A sum of squares for spinless fermions on the complete graph of five sites

The c are fermion operators, and n = c†c. There are N particles. Enclose the lowest eigenvalue E₀ of
  (a) H = −n₁n₂ − n₁n₃ − n₁n₄ − n₁n₅ − n₂n₃ − n₂n₄ − n₂n₅ − n₃n₄ − n₃n₅ − n₄n₅ − (3c†₁c₂ + 3c†₁c₃ + 3c†₁c₄ + 3c†₁c₅ + 3c†₂c₃ + 3c†₂c₄ + 3c†₂c₅ + 3c†₃c₄ + 3c†₃c₅ + 3c†₄c₅ + h.c.); N = 3
  (b) H = −n₁n₂ − n₁n₃ − n₁n₄ − n₁n₅ − n₂n₃ − n₂n₄ − n₂n₅ − n₃n₄ − n₃n₅ − n₄n₅ − (2c†₁c₂ + 2c†₁c₃ + 2c†₁c₄ + 2c†₁c₅ + 2c†₂c₃ + 2c†₂c₄ + 2c†₂c₅ + 2c†₃c₄ + 2c†₃c₅ + 2c†₄c₅ + h.c.); N = 2
  (c) H = 2n₁n₂ + 2n₁n₃ + 2n₁n₄ + 2n₁n₅ + 2n₂n₃ + 2n₂n₄ + 2n₂n₅ + 2n₃n₄ + n₃n₅ + 2n₄n₅ − (c†₁c₂ + c†₁c₃ + c†₁c₄ + c†₁c₅ + c†₂c₃ + c†₂c₄ + c†₂c₅ + c†₃c₄ + c†₃c₅ + c†₄c₅ + h.c.); N = 2

Bounds are rounded outwards (lower ones down, upper ones up). Unless stated otherwise, percentages come from the rounded numbers as printed.

(a) The aim is to write the energy as a constant plus squares A†A, whose means cannot be negative. H is unchanged by complex conjugation and the site permutations (1 2 3 4 5) and (1 2). Average the ground state over the group that these generate, and write ≃ between operators that then have equal means. Then H ≃ −60c†₁c₂ − 10n₁n₂. Take
  A₁ = c₃ − c₄ + n₃c₄ − n₄c₃
    A₁†A₁ = n₃ + n₄ − 2n₃n₄ − (c†₃c₄ + h.c.) ≃ 2n₁ − 2c†₁c₂ − 2n₁n₂
  A₂ = c†₁ + c†₂ + c†₃ + c†₄ + c†₅
    A₂†A₂ = 5 − n₁ − n₂ − n₃ − n₄ − n₅ − (c†₁c₂ + c†₁c₃ + c†₁c₄ + c†₁c₅ + c†₂c₃ + c†₂c₄ + c†₂c₅ + c†₃c₄ + c†₃c₅ + c†₄c₅ + h.c.) ≃ 5 − 5n₁ − 20c†₁c₂
  (Σn − 3) ≃ −3 + 5n₁, whose mean is 0
Let W = 10A₁†A₁ + 5A₂†A₂ + (Σn − 3), and compare it with the energy term by term:
operator | coefficient in W | in 2H
c†₁c₂ | 10·(−2) + 5·(−20) = −120 | −120
n₁n₂ | 10·(−2) = −20 | −20
n₁ | 10·2 + 5·(−5) + 5 = 0 | 0
1 | 5·5 − 3 = 22 | 0
So 2H ≃ W − 22. As ⟨W⟩ ≥ 0, E₀ ≥ −11.

For an upper bound, take the state (unnormalized; a ket lists its sites' occupations, and its own creation operators stand in the order of those sites):
  |11100⟩ + |11010⟩ + |11001⟩ on sites 1, 2, 3, 4 and 5, with ⟨c†₁c₂⟩ = ⟨c†₁c₃⟩ = ⟨c†₁c₄⟩ = ⟨c†₁c₅⟩ = ⟨c†₂c₃⟩ = ⟨c†₂c₄⟩ = ⟨c†₂c₅⟩ = ⟨n₃n₄⟩ = ⟨n₃n₅⟩ = ⟨n₄n₅⟩ = 0, ⟨c†₃c₄⟩ = ⟨c†₃c₅⟩ = ⟨c†₄c₅⟩ = ⟨n₁n₃⟩ = ⟨n₁n₄⟩ = ⟨n₁n₅⟩ = ⟨n₂n₃⟩ = ⟨n₂n₄⟩ = ⟨n₂n₅⟩ = 1/3, ⟨n₁n₂⟩ = 1
This gives −18·(1/3) = −6 from the hopping and −1 − 6·(1/3) = −3 from the interaction. So ⟨H⟩ = −9.

Hence −11 ≤ E₀ ≤ −9, a gap of 33% of the energy that the trial state gains by hopping (6). Numerically (uncertified) E₀ ≈ −9.0000, so the lower bound has all of the slack. Of the unrounded lower bound's slack in the ground state, in shares rounded to add up, the squares in turn hold 100%, 0%.

(b) Average as before. Then H ≃ −40c†₁c₂ − 10n₁n₂. Take
  A₁ = c₃ − c₄ + n₃c₄ − n₄c₃
    A₁†A₁ = n₃ + n₄ − 2n₃n₄ − (c†₃c₄ + h.c.) ≃ 2n₁ − 2c†₁c₂ − 2n₁n₂
  A₂ = c†₁ + c†₂ + c†₃ + c†₄ + c†₅
    A₂†A₂ = 5 − n₁ − n₂ − n₃ − n₄ − n₅ − (c†₁c₂ + c†₁c₃ + c†₁c₄ + c†₁c₅ + c†₂c₃ + c†₂c₄ + c†₂c₅ + c†₃c₄ + c†₃c₅ + c†₄c₅ + h.c.) ≃ 5 − 5n₁ − 20c†₁c₂
  (Σn − 2) ≃ −2 + 5n₁, whose mean is 0
Let W = 10A₁†A₁ + 3A₂†A₂ − (Σn − 2):
operator | in W | in 2H
c†₁c₂ | 10·(−2) + 3·(−20) = −80 | −80
n₁n₂ | 10·(−2) = −20 | −20
n₁ | 10·2 + 3·(−5) − 5 = 0 | 0
1 | 3·5 + 2 = 17 | 0
So 2H ≃ W − 17. Thus E₀ ≥ −17/2 = −8.5.

For an upper bound, take the state:
  |11000⟩ + |10100⟩ + |10010⟩ + |10001⟩ on sites 1, 2, 3, 4 and 5, with ⟨c†₁c₂⟩ = ⟨c†₁c₃⟩ = ⟨c†₁c₄⟩ = ⟨c†₁c₅⟩ = ⟨n₂n₃⟩ = ⟨n₂n₄⟩ = ⟨n₂n₅⟩ = ⟨n₃n₄⟩ = ⟨n₃n₅⟩ = ⟨n₄n₅⟩ = 0, ⟨c†₂c₃⟩ = ⟨c†₂c₄⟩ = ⟨c†₂c₅⟩ = ⟨c†₃c₄⟩ = ⟨c†₃c₅⟩ = ⟨c†₄c₅⟩ = ⟨n₁n₂⟩ = ⟨n₁n₃⟩ = ⟨n₁n₄⟩ = ⟨n₁n₅⟩ = 1/4
This gives −24·(1/4) = −6 from the hopping and −4·(1/4) = −1 from the interaction. So ⟨H⟩ = −7.

Hence −8.5 ≤ E₀ ≤ −7, a gap of 25% of the energy that the trial state gains by hopping (6). Numerically E₀ ≈ −7.0000, so the lower bound has all of the slack. The squares hold 100%, 0%.

(c) H is unchanged by complex conjugation and the site permutations (1 2 4), (1 2) and (3 5). Average the ground state over the group that these generate, and write ≃ between operators that then have equal means. Then H ≃ −6c†₁c₂ − 12c†₁c₃ − 2c†₃c₅ + 6n₁n₂ + 12n₁n₃ + n₃n₅. Take
  A₁ = 8c†₁ + 8c†₂ + 9c†₃ + 9c†₄ + 9c†₅ − n₃c†₁ − n₃c†₄ + 4n₃c†₅ − 3n₅c†₃
    A₁†A₁ = 371 − 64n₁ − 64n₂ − 25n₃ − 81n₄ − 126n₅ + 15n₁n₃ + 17n₃n₄ − 43n₃n₅ − (64c†₁c₂ + 63c†₁c₃ + 72c†₁c₄ + 72c†₁c₅ + 72c†₂c₃ + 72c†₂c₄ + 72c†₂c₅ + 72c†₃c₄ + 78c†₃c₅ + 81c†₄c₅ − 8n₃c†₁c₂ − 16n₃c†₁c₄ + 19n₃c†₁c₅ − 8n₃c†₂c₄ + 32n₃c†₂c₅ + 23n₃c†₄c₅ − 21n₅c†₁c₃ − 24n₅c†₂c₃ − 24n₅c†₃c₄ + h.c.) ≃ 371 − 209n₁ − 151n₃ − 416c†₁c₂ − 864c†₁c₃ − 156c†₃c₅ + 32n₁n₃ − 43n₃n₅ + 64n₃c†₁c₂ − 10n₃c†₁c₅
  A₂ = 14c†₃ − 9n₁c†₃ − 8n₂c†₃ − 9n₄c†₃ − 5n₅c†₃
    A₂†A₂ = 196 − 171n₁ − 160n₂ − 196n₃ − 171n₄ − 115n₅ + 144n₁n₂ + 171n₁n₃ + 162n₁n₄ + 90n₁n₅ + 160n₂n₃ + 144n₂n₄ + 80n₂n₅ + 171n₃n₄ + 115n₃n₅ + 90n₄n₅ − 144n₁n₂n₃ − 162n₁n₃n₄ − 90n₁n₃n₅ − 144n₂n₃n₄ − 80n₂n₃n₅ − 90n₃n₄n₅ ≃ 196 − 502n₁ − 311n₃ + 450n₁n₂ + 762n₁n₃ + 115n₃n₅ − 450n₁n₂n₃ − 260n₁n₃n₅
  A₃ = n₁ − 3c†₁c₂ + 5n₁n₃
    A₃†A₃ = n₁ + 9n₂ − 9n₁n₂ + 35n₁n₃ − (3c†₁c₂ + 15n₃c†₁c₂ + h.c.) ≃ 10n₁ − 6c†₁c₂ − 9n₁n₂ + 35n₁n₃ − 30n₃c†₁c₂
  (Σn − 2) ≃ −2 + 3n₁ + 2n₃, whose mean is 0
Let W = A₁†A₁ + A₂†A₂ + 2A₃†A₃ + 231(Σn − 2):
operator | in W | in 72H
c†₁c₂ | −416 + 2·(−6) = −428 | −432
c†₁c₃ | −864 | −864
c†₃c₅ | −156 | −144
n₁n₂ | 450 + 2·(−9) = 432 | 432
n₁n₃ | 32 + 762 + 2·35 = 864 | 864
n₃n₅ | −43 + 115 = 72 | 72
n₁ | −209 − 502 + 2·10 + 231·3 = 2 | 0
n₃ | −151 − 311 + 231·2 = 0 | 0
n₃c†₁c₂ | 64 + 2·(−30) = 4 | 0
n₃c†₁c₅ | −10 | 0
n₁n₂n₃ | −450 | 0
n₁n₃n₅ | −260 | 0
1 | 371 + 196 + 231·(−2) = 105 | 0
So 72H ≃ W − 105 − 2n₁ − 4c†₁c₂ + 12c†₃c₅ − 4n₃c†₁c₂ + 10n₃c†₁c₅ + 450n₁n₂n₃ + 260n₁n₃n₅. As ⟨W⟩ ≥ 0 and products of n's have means in [0, 1] and the other terms in [−½, ½], E₀ ≥ (−105 − 2 − 2 − 6 − 2 − 5)/72 = −61/36 ≥ −1.6945.

For an upper bound, take the state:
  2|10100⟩ − 2|10001⟩ + 2|01100⟩ − 2|01001⟩ − 2|00110⟩ − 5|00101⟩ − 2|00011⟩ on sites 1, 2, 3, 4 and 5, with ⟨c†₁c₂⟩ = ⟨c†₁c₄⟩ = ⟨c†₂c₄⟩ = 8/49, ⟨c†₁c₃⟩ = ⟨c†₁c₅⟩ = ⟨c†₂c₃⟩ = ⟨c†₂c₅⟩ = ⟨c†₃c₄⟩ = ⟨c†₄c₅⟩ = 10/49, ⟨c†₃c₅⟩ = −12/49, ⟨n₁n₂⟩ = ⟨n₁n₄⟩ = ⟨n₂n₄⟩ = 0, ⟨n₁n₃⟩ = ⟨n₁n₅⟩ = ⟨n₂n₃⟩ = ⟨n₂n₅⟩ = ⟨n₃n₄⟩ = ⟨n₄n₅⟩ = 4/49, ⟨n₃n₅⟩ = 25/49
This gives −6·(8/49) − 12·(10/49) − 2·(−12/49) = −144/49 from the hopping and 12·(4/49) + 25/49 = 73/49 from the interaction. So ⟨H⟩ = −71/49 ≤ −1.4489.

Hence −1.6945 ≤ E₀ ≤ −1.4489, a gap of 8.4% of the energy that the trial state gains by hopping (2.939). Numerically E₀ ≈ −1.4495, so the lower bound has over 99% of the slack. The squares hold 4%, under 1%, 12%, and the leftover terms 84%.